Dicke model of 2 + 10 + 5 qubits

Qubits with Pauli matrices X, Y, Z form groups of N = 2, 10 and 5, and Σₛ sums over group s. They couple to an untruncated mode through q = a + a† and yₛ = ΣₛXᵢ/√Nₛ. In units of a's quantum,
H = a†a + 0.75Σ₁Zᵢ + Σ₂Zᵢ + 2Σ₃Zᵢ + 0.25qy₁ + 0.2qy₂ + 0.3qy₃.
Enclose the ground energy E over all spin sectors, and ⟨q²⟩.

Bounds and percentage ranges are rounded outwards (lower ends down, upper ends up), and product states' energies are rounded up. Gaps and percentage errors come from the printed numbers.

With |A|² = A†A, a†a = |a − a†|²/4 + q²/4 − 1/2, so the commuting coordinates x = (q, y₁, y₂, y₃) have the potential xᵀKx/4, with K = [1, 0.5, 0.4, 0.6; 0.5, 0, 0, 0; 0.4, 0, 0, 0; 0.6, 0, 0, 0]. The qubits' splittings are Δ = 1.5, 2, 4. If each group were an oscillator (Holstein–Primakoff), the squared frequencies would be the eigenvalues of diag(1, 1.5, 2, 4)(K + diag(0, 1.5, 2, 4)), so z⁴ − 23.25z³ + 129.115z² − 230.66z + 95.52 = 0 and z ≈ 0.587, 2.46, 4.11, 16.1. The unrounded roots estimate E as (Σ√z − 8.5)/2 − 21.5 ≈ −21.56331. A product state with ⟨X⟩ = 0, 0, 0, and each mode in its best Gaussian state, gives E ≤ −21.50000. Ritz's method on 1638 permutation-symmetric states about it gives E ≤ −21.56246, a gain of C ≈ 0.0625.

From below, subtract |A|²/4 for one operator A on each mode and each qubit, as if the ground state were a Gaussian in x.
For a: A = (a − a†) + 0.914q + 0.211y₁ + 0.139y₂ + 0.122y₃. Its commutator leaves (0.914 − 1)/2 = −0.043.
For a qubit of group 1: A = −icY + 1.243(X − y₁/√2) + (0.254q + 1.223y₁ − 0.01y₂ − 0.005y₃)/√2. Its own X has the weight 1.243 + (1.223 − 1.243)/2 = 1.233, so c = 1.5/1.233 ≈ 1.216545 makes the commutator supply 0.75Z. In the sum over the group, Σ(X − y/√N)² = N − y² and its cross terms cancel, so the group costs 2(c² + 1.243²)/4 ≤ 1.51252.
For a qubit of group 2: A = −icY + 1.416(X − y₂/√10) + (0.196q − 0.012y₁ + 1.408y₂ − 0.004y₃)/√10. Its own X has the weight 1.416 + (1.408 − 1.416)/10 = 1.4152, so c = 2/1.4152 ≈ 1.413228, and the cost is 10(c² + 1.416²)/4 ≤ 10.00568.
For a qubit of group 3: A = −icY + 2.003(X − y₃/√5) + (0.245q − 0.009y₁ − 0.005y₂ + 1.998y₃)/√5. Its own X has the weight 2.003 + (1.998 − 2.003)/5 = 2.002, so c = 4/2.002 ≈ 1.998002, and the cost is 5(c² + 2.003²)/4 ≤ 10.00503.
Let W's rows be the linear forms in x that end each A. What is left of K is
K + diag(0, 1.243², 1.416², 2.003²) − WᵀW = [0.001647, 0.001061, 0.000751, 0.001036; 0.001061, 0.004574, −0.000248, −0.001693; 0.000751, −0.000248, 0.003146, −0.001386; 0.001036, −0.001693, −0.001386, 0.00508].
That is positive semidefinite, with the nonzero pivots 0.0016, 0.0039, 0.0027, 0.0010, so E ≥ −0.043 − 1.51252 − 10.00568 − 10.00503 = −21.56623.

With more digits, and with parts of W left out:
restriction | lower bound | gap/C | time
no x in the mode's A (adiabatic) | −22.001 | 7.0 | 10 ms
W diagonal | −22.510 | 15 | 10 ms
no q in the qubits' A | −21.708 | 2.3 | 10 ms
no y in the mode's A | −21.592 | 0.47 | 10 ms
no restriction | −21.56277 | 0.0050 | 10 ms
The oscillator estimate is too low by 0.86% to 1.4% of C.

Re-optimized squares give H + 0.01q² ≥ −21.55097 and H − 0.01q² ≥ −21.57492. Subtracting E ≤ −21.56246 and dividing shows 1.149 ≤ ⟨q²⟩ ≤ 1.246 in the ground state, where a's vacuum has 1.

With one thing changed, and C taken afresh in each row:
change | product state's ⟨X⟩ | its energy | oscillator estimate | E | gap/C
mode–qubit couplings × 0.25 | 0, 0, 0 | −21.5000000 | −21.5035433 | [−21.5035432, −21.5035412] | 5.6e-4
× 0.5 | 0, 0, 0 | −21.500000 | −21.514456 | [−21.514434, −21.514419] | 0.0010
× 0.75 | 0, 0, 0 | −21.500000 | −21.533693 | [−21.533556, −21.533480] | 0.0023
× 1.5 | 0, 0, 0 | −21.5000 | −21.6797 | [−21.6723, −21.6682] | 0.024
× 2 | 0.83, 0.371, 0.39 | −21.825 | unstable | [−22.163, −22.038] | 0.59
each N × 4 | 0, 0, 0 | −86.000000 | −86.063308 | [−86.063170, −86.063085] | 0.0013
each N × 20 | 0, 0, 0 | −430.000000 | −430.063308 | [−430.063285, −430.063263] | 3.5e-4